Temple and Schur bounds for V₄ as a triangle with a dangling site

All 4 sites are V⁴⁺ (s = 1/2). H = Σ J Sᵢ·Sⱼ over 4 bonds (model values, cm⁻¹):
J = 70 on 3–4
J = 20 on 1–2, 1–3
J = 16 on 2–3
Bound E(S), the lowest energy of total spin S, and find the ground state's spin.

Bounds are rounded outwards (lower ones down, upper ones up), and the terms of Schur's sum are rounded up. Errors and differences come from the printed numbers.

With S(…) summing spins, H is H₀ = 20 S₁·S₂ + 70 S₃·S₄ plus V = 20 S₁·S₃ + 16 S₂·S₃. If S(1,2) and S(3,4) have spins a and b, H₀ has Kambe's levels ε = 10 a(a+1) + 35 b(b+1) − 67.5. Piece by piece,
  16 S₃·S(1,2) ≥ −16×(1/2)×(1 + 1) = −16
  4 S₁·S₃ ≥ −4×(1/2)×(1/2 + 1) = −3
Pairs in several pieces get their full J: 16 + 4 = 20 on 1–3. So V ≥ −16 − 3 = −19.

By Weyl, a sector's nth level is at least its nth ε − 19; ρ is this bound for n = 2. Its first Kambe state has ⟨H⟩ = η ≥ E, where each bond of V adds J × projection factors × the dot product of the groups it joins. V's squared elements w to other states follow from 6j symbols, and only nonzero ones are listed. Temple gives E ≥ η − Σw/(ρ − η) if η < ρ. The Schur complement gives E ≥ L if L < ρ and Σ w/(ε − 19 − L) ≤ η − L.

S = 1, 3 multiplets: (a, b) = (1, 0) at ε = −47.5, (0, 1) at 2.5, (1, 1) at 22.5.
  η = −47.5 + 0 + 0 = −47.5, and ρ = −16.5.
  To (0, 1) at 2.5: w = (20 − 16)²×1/16 = 1
  To (1, 1) at 22.5: w = (20 + 16)²×1/8 = 162
  Temple: E ≥ −47.5 − 163/31 ≥ −52.76.
  Schur: L = −50.53 works, as 1/34.03 + 162/54.03 ≤ 0.03 + 2.999 = 3.029 ≤ 3.03.

S = 0, 2 multiplets: (a, b) = (0, 0) at ε = −67.5, (1, 1) at 22.5.
  η = −67.5 + 0 + 0 = −67.5, and ρ = 3.5.
  To (1, 1) at 22.5: w = (20 − 16)²×3/16 = 3
  Temple: E ≥ −67.5 − 3/71 ≥ −67.55.
  Schur: L = −67.55 works, as 3/71.05 ≤ 0.043 ≤ 0.05.

Diagonalization certifies −50.080 ≤ E(1) ≤ −50.079. Errors from that upper end, relative to η − E ≈ −47.5 + 50.079 = 2.579, with Schur and Ritz keeping the lowest Kambe states exactly:
  Weyl: ≥ −66.5 (637%)
  Temple: ≥ −52.76 (104%)
  1 state: ≥ −50.53 (17%), ≤ −47.5 (100%)
  2 states: ≥ −50.54 (18%), ≤ −47.51 (99.6%)
Schur's bound holds at every size, but need not rise with it.

For other spins Weyl gives E(2) ≥ 3.5 from (1, 1). So S = 0 is lowest, by between −50.08 + 67.5 = 17.42 and −50.079 + 67.55 = 17.471 cm⁻¹.